Raising a lower bound a few Pauli strings at a time: one F–F σ bond and two lone pairs of F₂ at 3.65 Å

F₂, with its nuclei 3.65 Å apart along z. We keep 6 electrons in 4 localized RHF/cc-pVTZ orbitals, and freeze the other 12. Filled in the mean field: 1 = σ(F1–F2), 2 = px(F2), 3 = py(F2). Empty: 4 = σ*(F1–F2).

With 3 up and 3 down electrons there are 16 determinants, which fit in 4 qubits. Qubits 1 and 2 say which orbital has no up electron, as 00, 10, 01 or 11 for orbitals 1 to 4, and qubits 3 and 4 say which has no down electron. In Pauli strings, with rounded coefficients in millihartree and without its constant or any very small terms, H is defined as the average of this sum and its image under the exchange of qubits 1 ↔ 3 and 2 ↔ 4:
7 Z1 + 7 Z2 + 166 X1X2 − 166 Y1Y2 − 189 Z1Z2 + 11 X1X3 + 12 Z1Z3 + 22 X1X4 − 23 Z1Z4 + 11 X2X4 + 12 Z2Z4 + 102 X1X2X3X4 − 159 Y1Y2X3X4 − 166 X1X2Z3Z4 + 11 X1Z2X3Z4 − 22 X1Z2Z3X4 + 102 Y1Y2Y3Y4 + 166 Y1Y2Z3Z4 + 11 Z1X2Z3X4 + 109 Z1Z2Z3Z4

E₀ is the lowest eigenvalue of this H. Its energy is linear in the moments, the expectation values of Pauli strings. As H is real, we can take the state to be real, so that strings with an odd number of Y's have moment zero. We also average the state over the exchange, so that a string and its image have the same moment. Minimizing ⟨H⟩ over all values of the moments that meet a chosen set of necessary conditions is a semidefinite program, and gives a lower bound (the moment or sum-of-squares hierarchy, or bootstrap).

The conditions that we impose are:
- Box bounds: every moment is within ±1.
- The square O†O has ⟨O†O⟩ ≥ 0 for every real combination O of the operators in a chosen basis, so that their moment matrix ⟨A†B⟩ is positive semidefinite. The basis can hold 1 and any string on one or two qubits, times i if it has an odd number of Y's. Products follow from X² = Y² = Z² = 1, XY = iZ, YZ = iX and ZX = iY. A moment enters the program when it first appears in H or in a condition, so a larger basis can bring new unknowns. So we test a candidate on the known part of its matrix, leaving out the operators whose products with it are new moments.

This H is small enough to diagonalize, so we do that first. To make a trial state, we take the main kets of the exact lowest state, and optimize and round their amplitudes. This trial state, which we don't normalize, gives an upper bound. Its kets give the qubits in order, with Z = 1 on 0 and Z = −1 on 1.
ψ = 10|1100⟩ − 10|0011⟩
Its energy is U ≈ −444.000, and its correlation energy, counted from its first ket, is 363. By the gap we mean U minus the lower bound, and by a gain or loss a rise or fall of the lower bound. We also use E₀ to judge our progress and decide when to stop.

We start with these operators in the basis:
Basis: 1, X1, Z1, X2, Z2, X3, Z3, X4, Z4
The bound is then −1382.

At each step we look for single operators or small groups that would rule out the current minimizer, and shortlist them, mainly by cheap estimates that use ψ. We try each candidate by solving again, and keep the one that raises the bound most per operator. Those that we show or work through are picked afterwards: the winner, and a sample that favours large gains and violations. Choices are made before rounding, and ties or very near ties are broken arbitrarily. Gains, losses and computed bounds follow from the rounded gaps, so a very small gain or loss shows as zero. Moments, matrix entries, weights and other diagnostics are each rounded from unrounded values, so they can disagree in the last digits, or show as zero when small. Numbers are computed in floating point unless they are called proved. Proved bounds are rounded outwards, and the windows between them come from the printed numbers, as do percentages. By the minimizer we mean the optimal moments, taken near their analytic centre if they aren't unique.

The dual solution is a certificate: it writes ⟨H⟩ as the bound plus nonnegative terms, such as weighted squares. A term's slack is its value in ψ, so the slacks add up to the gap and show where the bound, or ψ, falls short. In a tight certificate, an operator's square can therefore have a large weight only if the operator nearly annihilates ψ. A certificate's split into squares isn't unique, so squares that we quote in different places can come from different splits. In tables, O combines the new operators, and perhaps some already in the basis, so that its square has a negative average at the minimizer.

Step 1. The gap is 938. We try 30 candidates, and show 8.
Terms with most slack, taking at most one from each block: 109(1 + ⟨Z1Z2Z3Z4⟩) has 218; 166(1 − ⟨Y1Y2⟩) has 166; 166(1 − ⟨X1X2Z3Z4⟩) has 166.
The off-diagonal moments that lower the minimizer's energy most, relative to ψ, are ⟨X1X2⟩ = −1 (0.00 in ψ; coefficient 166 in ⟨H⟩, counting every term with this moment), ⟨Y1Y2⟩ = 1 (0.00 in ψ; coefficient −166 in ⟨H⟩), ⟨X1X2Z3Z4⟩ = 1 (0.00 in ψ; coefficient −166 in ⟨H⟩) and ⟨Y1Y2Z3Z4⟩ = −1 (0.00 in ψ; coefficient 166 in ⟨H⟩).
add | O | ⟨O†O⟩ | in ψ | gain
X1X2, Y3Y4 | X1X2 − Y3Y4 + 1 | −3.0 | 1.0 | 235
iY1X2 | Z1 + 0.7 iY1X2 + 0.7 | −0.82 | 2.0 | 13
Y1Y2, Y3Y4 | Y1Y2 + Y3Y4 − 1 | −3.0 | 1.0 | 133
Y1Y2, Z3Z4 | Y1Y2 + Z3Z4 − 1 | −3.0 | 1.0 | 252
Z1Z2, Y3Y4 | Z1Z2 + Y3Y4 − 1 | −3.0 | 1.0 | 252
iY1Z3 | X1 + 0.7 X2 + 0.7 iY1Z3 | −0.82 | 3.4 | 3
iY3X4 | Z3 + 0.7 iY3X4 + 0.7 | −0.82 | 2.0 | 13
Z3X4 | X4 + 0.7 X3 + 0.7 Z3X4 | −0.82 | 2.0 | 11
We keep Y1Y2 and Z3Z4. The new certificate has Y1Y2 in the square of Z3Z4 + 0.97 Y1Y2 − 1 + …, with weight 86, and its cross terms with Y1Y2 supply all of the coefficient −166 of ⟨Y1Y2⟩ in ⟨H⟩.

Step 2. The gap is 686. We try 37 candidates, and show 6.
Terms with most slack: 109(1 + ⟨Z1Z2Z3Z4⟩) has 218; 166(1 − ⟨X1X2Z3Z4⟩) has 166; the square of Z3Z4 + 0.96 Y1Y2 − 1 + … with weight 86 has 80.
Off the diagonal, the energy is lowered most by ⟨X1X2⟩ = −1 (0.00 in ψ; coefficient 166 in ⟨H⟩), ⟨X1X2Z3Z4⟩ = 1 (0.00 in ψ; coefficient −166 in ⟨H⟩) and ⟨Y1Y2Z3Z4⟩ = −0.49 (0.00 in ψ; coefficient 166 in ⟨H⟩).
The minimizer has ⟨Z1Z4⟩ = 1.00 (−1.00 in ψ) and ⟨X1X2⟩ = −1 (0.00 in ψ; coefficient 166 in ⟨H⟩). For O = Z4 − 0.7 Z1 + 0.7 iX3Y4,
⟨O†O⟩ = 1.98 − 1.4⟨Z1Z4⟩ + 1.4⟨X1X2⟩ = 1.98 − 1.40 − 1.40 = −0.82, against 3.4 in ψ.
Adding iX3Y4 would constrain ⟨X1X2⟩, whose box-bound term has slack 54. It gains 12. The new minimizer satisfies this square mainly by moving ⟨Z1Z4⟩ from 1.00 to 0.02.
Other candidates:
add | O | ⟨O†O⟩ | in ψ | gain
iY2 | X2 + 0.8 X1 − 0.6 iY2 | −0.52 | 2.0 | 8
X1X2 | X1X2 − 0.9 Z3Z4 + 0.9 | −1.8 | 1.0 | 192
Z1Z2 | Z1Z2 + Z3Z4 + 0.9 Z1 | −1.9 | 4.8 | 33
iZ1Y4 | X4 + 0.7 X3 + 0.7 iZ1Y4 | −0.82 | 3.4 | 3
X3X4 | X3X4 − 0.8 Y1Y2 + 0.8 | −1.5 | 0.68 | 186
We keep X1X2.

Step 3. The gap is 494. We try 36 candidates, and show 8.
(a) The minimizer has ⟨Y1Y2⟩ = 0.74 (0.00 in ψ; coefficient −166 in ⟨H⟩) and ⟨Y1Y2Y3Y4⟩ = −1. For O = Y1Y2 + Y3Y4 − 0.9,
⟨O†O⟩ = 2.81 + 2⟨Y1Y2Y3Y4⟩ − 3.6⟨Y1Y2⟩ = 2.81 − 2.00 − 2.66 = −1.85, against 0.81 in ψ.
Adding Y3Y4 gains 58.
(b) The minimizer has ⟨X1X4⟩ = −0.55 (0.00 in ψ; coefficient 22 in ⟨H⟩), ⟨X1Z2X3Z4⟩ = −1 (0.00 in ψ; coefficient 11 in ⟨H⟩) and ⟨X1X2X3X4⟩ = −1. For O = X1X3 + 0.9 X1X2 + 0.9 X3X4 + 0.6 Z2Z4,
⟨O†O⟩ = 2.98 + 3.6⟨X1X4⟩ + 1.2⟨X1Z2X3Z4⟩ + 1.62⟨X1X2X3X4⟩ = 2.98 − 1.98 − 1.20 − 1.62 = −1.82, against 1.4 in ψ.
Adding X1X3, Z2Z4 and X3X4 would bring in the new moments ⟨X1Z2X3⟩ and ⟨X1Z2Z4⟩, and constrain ⟨X1Z2X3Z4⟩, whose box-bound term has slack 11. They gain 59, and separately they gain 5, 5 and 40.
Gains from other candidates: Z1Z2 → 34; Z1Z2, Z1Z4 and Z2Z3 → 55; Z1Z3 → 5; iX1Y4 → 0; Z2Z4 → 5; iY3Z4 → 1.
We keep Y3Y4. To see why Y3Y4 and X1X2 go together, note that Y3Y4|0011⟩ = −X1X2|1100⟩. These kets have amplitudes −10 and 10 in ψ, so they cancel in Y3Y4 − X1X2. Its square averages to 0 in ψ, against 1.0 for Y3Y4 alone. The new certificate has Y3Y4 in the square of X1X2 − 0.87 Z3Z4 − 0.78 Y3Y4 + 0.84 + …, with weight 102, and its cross terms with Y3Y4 supply −134 of the coefficient −166 of ⟨Y1Y2⟩ in ⟨H⟩.

Step 4. The gap is 436. We try 37 candidates, and show 9.
Terms with most slack: 109(1 + ⟨Z1Z2Z3Z4⟩) has 218; the square of Z3Z4 − 0.85 X1X2 + 0.76 Y1Y2 − 0.83 + … with weight 105 has 94.
Off the diagonal, the energy is lowered most by ⟨Y1Y2Z3Z4⟩ = −0.89 (0.00 in ψ; coefficient 166 in ⟨H⟩), ⟨X1X2⟩ = −0.60 (0.00 in ψ; coefficient 166 in ⟨H⟩) and ⟨X1X2Z3Z4⟩ = 0.22 (0.00 in ψ; coefficient −166 in ⟨H⟩).
The minimizer has ⟨X1X2⟩ = −0.60 (0.00 in ψ; coefficient 166 in ⟨H⟩) and ⟨Z1Z3⟩ = −0.99. For O = Z3 + 0.9 Z1 + 0.5 iY3X4,
⟨O†O⟩ = 2.06 + 1.8⟨Z1Z3⟩ + ⟨X1X2⟩ = 2.06 − 1.78 − 0.60 = −0.32, against 0.26 in ψ.
Adding iY3X4 gains 8.
Other candidates:
add | O | ⟨O†O⟩ | in ψ | gain
iY1Z2 | X1 + 0.8 X2 + 0.7 iY1Z2 + 0.6 X3 + 0.6 X4 | −0.56 | 1.4 | 8
Z1Z2 | Z1Z2 + Z3Z4 − 0.8 | −1.4 | 1.4 | 167
iY1Z3 | X1 − 0.9 iY1Z3 + 0.5 X2 | −0.31 | 0.26 | 1
Z1Z4 | Z3Z4 + 0.7 Y1Y2 + 0.7 Z1Z4 | −0.64 | 0.58 | 2
iY2Z4 | X2 − 0.9 iY2Z4 + 0.5 X1 | −0.31 | 0.26 | 1
X3X4 | X1X2 + X3X4 + 0.8 | −1.3 | 0.64 | 140
iX3Y4 | Z4 + 0.9 Z2 + 0.5 iX3Y4 | −0.31 | 0.26 | 8
iY3Z4 | X3 + 0.8 X4 + 0.7 iY3Z4 + 0.6 X1 + 0.6 X2 | −0.56 | 1.4 | 8
We keep Z1Z2. Note that Z1Z2|1100⟩ = |1100⟩. So this ket of ψ is annihilated by Z1Z2 − 1. Its square averages to 0 in ψ, against 1.0 for Z1Z2 alone. The new certificate has Z1Z2 in the square of X1X2 − 0.69 Z3Z4 − 0.68 Z1Z2 − 0.51 Y3Y4 + 1.01 + …, with weight 117, and its cross terms with Z1Z2 supply 80 of the coefficient 166 of ⟨Y1Y2Z3Z4⟩ in ⟨H⟩.

If a square averages to −v at the minimizer, forcing it up to zero should raise the bound by about kv²/2, where k is its stiffness. A new operator often gains more than that, since it allows other squares too. One extra solve gives the stiffness of every square: 1/k = gᵀ(∇²Φ)⁻¹g, where g is the gradient of that average with respect to the independent moments, and Φ = −μ Σ log det is the interior-point solver's barrier, summed over the blocks and scalar inequalities, at the central path's point with μ = gap/200. These estimates can be a poor guide, so we leave them out at steps where box bounds account for much of the gap.

Step 5. The gap is 269.4. We try 32 candidates, and show 7.
(a) The minimizer has ⟨X1Z2X3Z4⟩ = −1 (0.00 in ψ; coefficient 11 in ⟨H⟩), ⟨Z1Z2⟩ = 0.02, ⟨X1X3⟩ = −0.01, ⟨Z1Z4⟩ = 0.46 and ⟨Z2Z4⟩ = −0.52. For O = Z2Z4 + 0.9 X1X3 − 0.2 Z1Z4 + 0.6,
⟨O†O⟩ = 2.21 + 1.8⟨X1Z2X3Z4⟩ − 0.4⟨Z1Z2⟩ + 1.2⟨Z2Z4⟩ + 1.08⟨X1X3⟩ − 0.24⟨Z1Z4⟩ = 2.21 − 1.80 − 0.01 − 0.62 − 0.01 − 0.11 = −0.34, against 0.85 in ψ.
Adding X1X3, Z1Z4 and Z2Z4 would bring in 4 new moments, and give the enlarged matrix the lowest eigenvalue −0.85, whose eigenvector's square has stiffness 120, which suggests a gain of 43. They gain 22.4, and separately they gain 0.0, 21.9 and 10.6.
(b) The minimizer has ⟨Z1Z2Z3Z4⟩ = −0.98 (1.00 in ψ) and ⟨Z1Z3⟩ = −0.52. For O = Z1Z4 + Z2Z3 + 0.8 Z1Z2,
⟨O†O⟩ = 2.64 + 2⟨Z1Z2Z3Z4⟩ + 1.6⟨Z2Z4⟩ + 1.6⟨Z1Z3⟩ = 2.64 − 1.96 − 0.83 − 0.83 = −0.98, against 1.4 in ψ.
Adding Z1Z4 and Z2Z3 would bring in the new moments ⟨X1Z2Z3⟩ and ⟨Z1X2Z4⟩, and give eigenvalue −1.2 and stiffness 15, so we expect 11. They gain 23.3, and separately they gain 21.9 and 21.9.
Gains from other candidates: iX1Y2 → 9.5; Z1Z3 and Z2Z3 → 22.1; iY1Z4 → 0.1; Z1Z4 → 21.9; X3X4 → 156.3.
We keep X3X4. Note that X3X4|0011⟩ = X1X2|1100⟩. These kets have amplitudes −10 and 10 in ψ, so they cancel in X3X4 + X1X2. Its square averages to 0 in ψ, against 1.0 for X3X4 alone. The new certificate has X3X4 in the square of X3X4 + X1X2 − 0.81 Z1Z2 + 1.51 + …, with weight 51, and its cross terms with X3X4 supply 154 of the coefficient 166 of ⟨X1X2⟩ in ⟨H⟩.

Step 6. The gap is 113.1. We try 29 candidates, and show 6.
Terms with most slack: the square of Z1Z2 + Z3Z4 − 0.2 X1X2 − 0.54 + … with weight 19 has 41; 22(1 − ⟨X1Z2Z3X4⟩) has 22.
Off the diagonal, the energy is lowered most by ⟨Y1Y2⟩ = 0.42 (0.00 in ψ; coefficient −166 in ⟨H⟩), ⟨X1X2Z3Z4⟩ = 0.31 (0.00 in ψ; coefficient −166 in ⟨H⟩), ⟨X1X2⟩ = −0.18 (0.00 in ψ; coefficient 166 in ⟨H⟩) and ⟨X1Z2Z3X4⟩ = 1 (0.00 in ψ; coefficient −22 in ⟨H⟩).
add | O | ⟨O†O⟩ | in ψ | gain
Z1Z3 | Z1 + Z3 + Z1Z3 + 1 | −1.9 | 0 | 7.5
X1X4, Z2Z3 | Z2Z3 − 0.9 X1X4 + 0.7 Z1Z2 + 0.7 Z3Z4 − 0.8 | −2.0 | 1.0 | 34.6
X2X3 | X1X2 + X3X4 + 0.7 X2X3 + 0.5 | −0.80 | 0.74 | 15.5
Z2Z3 | Z1Z2 + Z3Z4 + 0.7 Z2Z3 − 0.7 | −0.77 | 0.36 | 15.7
Z2Z4 | Z2 + Z4 + Z2Z4 + 1 | −1.9 | 0 | 7.5
iY3X4 | X3X4 + 0.9 X1X2 − 0.6 iY3X4 − 0.4 Z4 | −0.41 | 0.53 | 7.2
We keep X1X4 and Z2Z3. The new certificate has X1X4 in the square of Z2Z3 − 0.98 X1X4 + 0.54 Y1Y2 − 1 + …, with weight 11, and its cross terms with X1X4 supply all of the coefficient 22 of ⟨X1X4⟩ in ⟨H⟩.

Step 7. The gap is 78.5. We try 22 candidates, and show 9.
Terms with most slack: the square of X1X4 − 0.91 Z2Z3 + 0.75 Z1Z2 + 0.75 Z3Z4 + … with weight 6.6 has 52; 11(1 + ⟨X1Z2X3Z4⟩) has 11.
(a) The minimizer has ⟨X1Z2Z3X4⟩ = 0.981 (0.00 in ψ; coefficient −22 in ⟨H⟩) and ⟨X1X2⟩ = −0.274. For O = X1X4 − Z2Z3 + 0.3 X1X3,
⟨O†O⟩ = 2.09 − 2⟨X1Z2Z3X4⟩ + 0.6⟨X1X2⟩ = 2.090 − 1.962 − 0.164 = −0.036, against 2.1 in ψ.
Adding X1X3 would bring in the new moment ⟨X1Z2X3⟩. It gains 0.5.
(b) The minimizer has ⟨Z1Z2Z3Z4⟩ = −0.68 (1.00 in ψ) and ⟨Z1Z2⟩ = 0.40. For O = Z2Z3 − 0.8 X1X4 − 0.7 Z1Z3 − 0.7 Z2Z4,
⟨O†O⟩ = 2.62 − 1.6⟨X1Z2Z3X4⟩ − 2.8⟨Z1Z2⟩ + 0.98⟨Z1Z2Z3Z4⟩ = 2.62 − 1.57 − 1.12 − 0.67 = −0.74, against 0.80 in ψ.
Adding Z1Z3 and Z2Z4 would bring in the new moments ⟨X1Z2Z4⟩ and ⟨Z1X2Z3⟩. They gain 12.0, and separately they gain 3.2 and 3.2.
Gains from other candidates: iX1Y2 → 6.0; Z1Z3 → 3.2; Z1Z3 and X2X4 → 9.5; X2X3 → 1.9; Z2Z4 → 3.2; iX3Y4 → 6.0; iY3X4 → 6.0.
We keep Z1Z3 and Z2Z4. Note that Z1Z3|1100⟩ = Z2Z3|1100⟩. So this ket of ψ is annihilated by Z1Z3 − Z2Z3. Its square averages to 0 in ψ, against 1.0 for Z1Z3 alone. The new certificate has Z1Z3 in the square of Z1Z3 + Z2Z4 − 0.78 Z2Z3 + 0.76 X1X4 + …, with weight 17.

Step 8. The gap is 66.5. We try 21 candidates, and show 7.
(a) The minimizer has ⟨X1Z2X3Z4⟩ = −1 (0.00 in ψ; coefficient 11 in ⟨H⟩), ⟨X1Z2Z3X4⟩ = 0.97 (0.00 in ψ; coefficient −22 in ⟨H⟩), ⟨X1X2⟩ = −0.45 (0.00 in ψ; coefficient 166 in ⟨H⟩) and ⟨Z1Z2⟩ = 0.00. For O = X1X3 + 0.9 X1X4 + 0.8 Z2Z4 − 0.7 Z2Z3,
⟨O†O⟩ = 2.94 + 1.8⟨X1X2⟩ + 1.6⟨X1Z2X3Z4⟩ − 1.26⟨X1Z2Z3X4⟩ − 1.12⟨Z1Z2⟩ = 2.94 − 0.81 − 1.60 − 1.22 + 0.00 = −0.69, against 1.8 in ψ.
Adding X1X3 would bring in the new moments ⟨Y1Y3⟩ and ⟨X1Z2X3⟩. It gains 4.1.
(b) The minimizer has ⟨Z1X2Z3X4⟩ = −1 (0.00 in ψ; coefficient 11 in ⟨H⟩). For O = X2X4 + 0.9 Z1Z3 + 0.4 X1X4,
⟨O†O⟩ = 1.97 + 1.8⟨Z1X2Z3X4⟩ + 0.8⟨X1X2⟩ = 1.970 − 1.800 − 0.360 = −0.190, against 2.0 in ψ.
Adding X2X4 would bring in the new moments ⟨Y2Y4⟩ and ⟨Z1X2X4⟩. It gains 4.1.
Gains from other candidates: X1Z2, iY2Z4 and X3Z4 → 0.2; X1Z2 and X3Z4 → 0.1; iY1X2 → 1.5; Z1X2 and Z3X4 → 0.1; iY2X4 → 0.1.
We keep X1X3. The new certificate has X1X3 in the square of X1X3 + 0.97 X1X4 + 0.87 Z2Z4 − 0.85 Z2Z3 + …, with weight 6.3, and its cross terms with X1X3 supply all of the coefficient 11 of ⟨X1Z2X3Z4⟩ in ⟨H⟩.

Step 9. The gap is 62.4. We try 24 candidates, and show 13.
(a) The minimizer has ⟨Y1Y3⟩ = −0.88 (0.00 in ψ; coefficient 0 in ⟨H⟩), ⟨X1X2⟩ = −0.34 (0.00 in ψ; coefficient 166 in ⟨H⟩) and ⟨X1X2X3X4⟩ = −0.76. For O = X1X2 + X3X4 + 0.9 Y1Y3 + 1.3,
⟨O†O⟩ = 4.5 + 2⟨X1X2X3X4⟩ + 5.2⟨X1X2⟩ + 2.34⟨Y1Y3⟩ = 4.50 − 1.52 − 1.77 − 2.06 = −0.85, against 2.5 in ψ.
Adding Y1Y3 would bring in 4 new moments, and give eigenvalue −0.21 and stiffness 250, so we expect 5.5. It gains 5.7.
(b) The minimizer has ⟨Z1X2Z3X4⟩ = −1 (0.00 in ψ; coefficient 11 in ⟨H⟩). For O = X2X4 + 0.9 Z1Z3 + 0.3 X2X3,
⟨O†O⟩ = 1.9 + 1.8⟨Z1X2Z3X4⟩ + 0.6⟨X1X2⟩ = 1.900 − 1.800 − 0.204 = −0.104, against 1.9 in ψ.
Adding X2X3 and X2X4 would bring in the new moments ⟨Y1Y4⟩, ⟨Y2Y4⟩ and ⟨Z1X2X4⟩, and give eigenvalue −0.45 and stiffness 220, so we expect 22. They gain 9.2, and separately they gain 4.1 and 5.0.
Gains from other candidates: iX1Y2 → 2.4; iX1Y2 and X2X4 → 6.2; iX1Y3 → 0.9; iY1X3 and iY2X3 → 1.4; iY1X4 → 0.5; Z1Z4 → 1.7; iX2Y3 → 0.2; iY2X3 → 0.8; X2X4 → 5.0; iX3Y4 → 2.4; iY3X4 → 2.4.
We keep Y1Y3.

Step 10. The gap is 56.7. We try 23 candidates, and show 6.
Terms with most slack: the square of Z2Z4 + 0.89 Z1Z3 − 0.76 Z2Z3 + 0.74 X1X4 + … with weight 19 has 37; 11(1 + ⟨Z1X2Z3X4⟩) has 11.
add | lowest eigenvector of the enlarged matrix | eigenvalue −v | eigenvector's square in ψ | k | kv²/2 | gain
iX1Y2 | 0.4 iX1Y2 + 0.3 Z2 − 0.3 Z2Z4 − 0.3 X1X3 + … | −0.12 | 1.1 | 22 | 0.2 | 2.5
Z1Z4 | 0.6 Z2Z3 + 0.5 Z1Z4 − 0.5 X1X4 − 0.1 Z2Z4 + … | −0.47 | 1.2 | 64 | 7.1 | 12.3
Z1Z4, X2X3 | 0.5 Z1Z4 + 0.5 Z2Z3 − 0.5 X1X4 − 0.5 X2X3 + … | −1.1 | 0.89 | 22 | 13 | 20.3
X2X3 | 0.6 X1X4 + 0.5 X2X3 − 0.5 Z2Z3 + 0.2 X1X3 + … | −0.45 | 0.25 | 60 | 6.1 | 12.2
X2X3, X2X4 | 0.5 X1X4 + 0.5 X2X4 + 0.4 X2X3 + 0.4 X1X3 + … | −0.71 | 0.047 | 160 | 40 | 22.5
iY2X4 | 0.6 X1X2 + 0.6 X3X4 − 0.2 iY2X4 + 0.4 + … | −0.043 | 0.35 | 89 | 0.1 | 0.2
We keep Z1Z4. Note that Z1Z4|1100⟩ = Z2Z4|1100⟩. So this ket of ψ is annihilated by Z1Z4 − Z2Z4. Its square averages to 0 in ψ, against 1.0 for Z1Z4 alone. The new certificate has Z1Z4 in the square of Z2Z3 + 0.71 Z1Z4 − 0.67 X1X4 − 0.63 Z2Z4 + …, with weight 16.

Step 11. The gap is 44.4. We try 23 candidates, and show 8.
(a) The minimizer has ⟨Z1X2Z3X4⟩ = −1 (0.00 in ψ; coefficient 11 in ⟨H⟩), ⟨Y1Y3⟩ = 0.11 and ⟨X1X2X3X4⟩ = −0.71. For O = X2X4 + 0.8 Z1Z3 + 0.6 X1X3,
⟨O†O⟩ = 2 + 1.6⟨Z1X2Z3X4⟩ + 1.2⟨X1X2X3X4⟩ − 0.96⟨Y1Y3⟩ = 2.00 − 1.60 − 0.85 − 0.11 = −0.56, against 0.80 in ψ.
Adding X2X4 would bring in the new moments ⟨Y2Y4⟩, ⟨Z1X2X4⟩ and ⟨Y1X2Y3X4⟩, and give eigenvalue −0.45 and stiffness 130, so we expect 13. It gains 9.5.
(b) The minimizer has ⟨X1X2⟩ = −0.34. For O = X2X4 + 0.8 Z1Z3 + 0.7 X1X3 + 0.4 X2X3,
⟨O†O⟩ = 2.29 + 1.6⟨Z1X2Z3X4⟩ + 1.4⟨X1X2X3X4⟩ + 1.36⟨X1X2⟩ − 1.12⟨Y1Y3⟩ = 2.29 − 1.60 − 0.99 − 0.46 − 0.12 = −0.88, against 0.89 in ψ.
Adding X2X3 and X2X4 would bring in the new moments ⟨Y2Y4⟩, ⟨Z1X2X4⟩ and ⟨Y1X2Y3X4⟩, and give eigenvalue −0.73 and stiffness 240, so we expect 64, except that a gain can't exceed the gap. They gain 20.3, and separately they gain 8.0 and 9.5.
Gains from other candidates: iX1Y2 → 2.4; iY1X3 → 0.3; iX1Y4 → 0.2; iY1X4 → 0.1; Y1Y4 and Y2Y3 → 0.4; X2X3 → 8.0.
We keep X2X3 and X2X4.

Step 12. The gap is 24.11. We try 22 candidates, and show 9.
Terms with most slack: the square of X1X2 + X3X4 − 0.9 Z1Z2 + 1.02 + … with weight 12 has 17.
add | eigenvector | −v | in ψ | k | kv²/2 | gain
iY1X2 | 0.5 X1X2 − 0.4 Z3Z4 − 0.4 iY1X2 − 0.2 Y1Y2 + … | −0.17 | 0.44 | 180 | 2.6 | 4.78
iX1Y3 | 0.4 X1X3 + 0.4 X2X4 − 0.4 iX1Y3 + 0.3 Z3Z4 + … | −0.086 | 0.34 | 29 | 0.11 | 1.43
X1Z3, X2Z4, Z2X4 | 0.6 X2Z4 + 0.5 Z2X4 − 0.4 X1Z3 + 0.2 X3 + … | −0.51 | 1.0 | 12 | 1.6 | 2.58
iX1Y4 | 0.5 X2X4 − 0.5 Z2Z4 − 0.4 iX1Y4 + 0.3 X1X4 + … | −0.23 | 0.83 | 12 | 0.32 | 0.68
iY1X4 | 0.5 Z1Z2 − 0.4 X3X4 + 0.4 iY1X4 − 0.3 X1X4 + … | −0.15 | 0.59 | 25 | 0.28 | 1.20
Y1Y4 | 0.6 Y1Y2 + 0.5 Y1Y4 + 0.4 Y3Y4 − 0.3 + … | −0.33 | 0.58 | 140 | 7.6 | 6.52
Y1Y4, Y2Y3, Y2Y4 | 0.4 Y2Y4 − 0.4 Y1Y4 − 0.4 Y2Y3 − 0.4 Y1Y2 + … | −1.1 | 0.12 | 47 | 28 | 12.11
Y2Y3 | 0.6 Y3Y4 + 0.5 Y2Y3 + 0.4 Y1Y2 − 0.3 + … | −0.33 | 0.58 | 140 | 7.6 | 6.52
Y2Y4 | 0.5 Y2Y4 − 0.4 Y1Y2 − 0.4 Y3Y4 + 0.6 + … | −0.39 | 0.26 | 69 | 5.2 | 6.95
We keep Y2Y4.

Step 13. The gap is 17.16. We try 23 candidates, and show 7.
Terms with most slack: the square of X1X2 + X3X4 − 0.81 Z1Z2 + 0.93 + … with weight 12 has 11.5.
add | eigenvector | −v | in ψ | k | kv²/2 | gain
iX1Y2 | 0.4 iX1Y2 − 0.4 X1X2 + 0.4 Y1Y2 + 0.3 Y3Y4 + … | −0.19 | 0.34 | 210 | 3.8 | 5.65
iY1X2 | 0.4 iY1X2 − 0.4 X1X2 + 0.4 Y1Y2 + 0.3 Y3Y4 + … | −0.19 | 0.34 | 210 | 3.8 | 5.65
iX1Y3, iY1X3 | 0.6 X1X3 − 0.4 Y1Y3 + 0.4 X2X4 − 0.4 iX1Y3 + … | −0.22 | 0.001 | 18 | 0.44 | 0.86
Y1Y4, Y2Y3 | 0.5 Y1Y4 + 0.5 Y2Y3 − 0.5 Y1Y3 − 0.5 Y2Y4 + … | −0.47 | 0.002 | 290 | 32 | 5.16
iX2Y4 | 0.6 X2X4 + 0.5 X1X3 + 0.4 X2X3 − 0.4 iX2Y4 + … | −0.087 | 0.13 | 40 | 0.15 | 0.44
iX3Y4 | 0.4 iX3Y4 − 0.4 X3X4 + 0.4 Y3Y4 + 0.3 Y1Y2 + … | −0.19 | 0.34 | 210 | 3.8 | 5.65
iY3X4 | 0.4 iY3X4 − 0.4 X3X4 + 0.4 Y3Y4 + 0.3 Y1Y2 + … | −0.19 | 0.34 | 210 | 3.8 | 5.65
We keep iX1Y2.

Step 14. The gap is 11.51. We try 22 candidates, and show 6.
Terms with most slack: the square of X1X2 + 0.99 X3X4 − 0.96 Z3Z4 − 0.96 Z1Z2 + … with weight 11 has 10.8.
add | eigenvector | −v | in ψ | k | kv²/2 | gain
iX1Y3 | 0.6 Y1Y2 + 0.4 Y3Y4 + 0.4 iX1Y3 − 0.4 + … | −0.22 | 0.41 | 11 | 0.27 | 0.42
iX1Y3, iX1Y4, iY2X3 | 0.5 Z1Z3 − 0.4 iX1Y4 + 0.4 Y1Y2 + 0.3 iX1Y3 + … | −0.59 | 0.57 | 1.1 | 0.19 | 0.42
Y1Y4 | 0.6 Y1Y4 − 0.5 Y1Y3 − 0.4 Y2Y4 − 0.4 iX1Y2 + … | −0.58 | 0.61 | 1.0 | 0.17 | 0.71
Y1Y4, Y2Y3 | 0.5 Y1Y4 − 0.4 Y2Y4 − 0.4 Y1Y3 + 0.4 Y2Y3 + … | −0.94 | 0.062 | 1.3 | 0.57 | 9.64
iY2X3 | 0.6 Z1Z3 − 0.5 iY2X3 + 0.4 Z2Z4 − 0.3 Z1Z4 + … | −0.23 | 0.49 | 3.6 | 0.10 | 0.26
Y2Y3 | 0.6 Y2Y3 − 0.5 Y2Y4 − 0.4 Y1Y3 + 0.4 Z1 + … | −0.41 | 0.41 | 1.7 | 0.14 | 0.71
We keep Y1Y4 and Y2Y3.

Step 15. The gap is 1.868. We try 22 candidates, and show 7.
Terms with most slack: the square of Z3Z4 − 0.97 X1X2 + 0.95 Y3Y4 − 1.7 + … with weight 45 has 1.87.
add | eigenvector | −v | in ψ | k | kv²/2 | gain
iY1X2 | 0.5 Z2 − 0.5 Z1 − 0.4 Z1Z3 + 0.2 iY1X2 + … | −0.0066 | 0.00083 | 3.1 | <0.001 | 0.020
iY1X3 | 0.5 Z1Z4 + 0.3 Y1Y2 + 0.3 X1X2 − 0.05 iY1X3 + … | −0.0020 | 0.011 | 4.3 | <0.001 | 0.001
iX2Y4 | 0.4 Z2Z4 − 0.4 Y3Y4 − 0.3 Z2Z3 + 0.019 iX2Y4 + … | −0.00030 | 0.0017 | 300 | <0.001 | 0.001
iX2Y4, iY2X4 | 0.4 Z2Z4 − 0.3 Y1Y2 − 0.3 Y3Y4 − 0.3 X1X2 + … | −0.00073 | 0.0011 | 330 | <0.001 | 0.002
iX3Y4 | 0.4 Z1Z3 − 0.3 X1X2 + 0.05 iX3Y4 − 0.5 + … | −0.0022 | 0.0038 | 12 | <0.001 | 0.174
iX3Y4, iY3X4 | 0.5 Z4 − 0.5 Z3 − 0.4 Z1Z3 + 0.3 Z1Z4 + … | −0.0068 | 0.0012 | 3.0 | <0.001 | 0.184
iY3X4 | 0.4 Y1Y2 + 0.4 Z1Z2 + 0.05 iY3X4 − 0.5 + … | −0.0019 | 0.0038 | 29 | <0.001 | 0.181
We keep iY3X4.

With 20 operators added, the bound is −445.687 and the gap is 1.687. We stop here, after trying two more steps and undoing them, because they gain little per operator. The first one's best candidate, Z1X3, Z1X4, Z2X3 and Z2X4, found by adding many operators at once and pruning them, would gain 0.057, which is only 0.014 per operator.

Putting every allowed operator into the basis would leave a gap of 1.583.

To see which of the first 14 choices still matter, we take each out of the final basis in turn:
operators | gain when added | loss if removed now
Y1Y2, Z3Z4 | 252 | 128.0
X1X2 | 192 | 56.9
Y3Y4 | 58 | 57.7
Z1Z2 | 167 | 57.4
X3X4 | 156.3 | 56.9
X1X4, Z2Z3 | 34.6 | 39.4
Z1Z3, Z2Z4 | 12.0 | 39.6
X1X3 | 4.1 | 21.49
Y1Y3 | 5.7 | 9.19
Z1Z4 | 12.3 | 12.40
X2X3, X2X4 | 20.3 | 31.7
Y2Y4 | 6.95 | 9.19
iX1Y2 | 5.65 | 0.181
Y1Y4, Y2Y3 | 9.64 | 9.61

The sum-of-squares certificate for the conditions that we chose, rounded to rational numbers and verified in exact arithmetic, proves E₀ ≥ −445.687. These are some of its main squares:
weight | operator | slack
43 | Z3Z4 + Z1Z2 + 0.97 Y3Y4 − 1.76 + … | 1.67
5.9 | Z2Z3 − Z1Z3 − Z2Z4 + Z1Z4 + … | <0.0001
4.8 | Y1Y3 − Y1Y4 − Y2Y3 + Y2Y4 + … | 0.002
0.72 | Y1Y2 + 0.92 Y3Y4 + 0.63 X1X2 + 0.53 X3X4 + … | 0.003
0.30 | X3X4 − 0.77 Z1Z2 + 0.59 X1X2 + 0.62 + … | 0.01

With the trial state, we have proved −445.687 ≤ E₀ ≤ −444.000, a window of 1.687, or 0.46% of ψ's correlation energy. Our earlier diagonalization gave E₀ ≈ −444.000, so the lower bound is off by 1.687 and the upper by 0.000.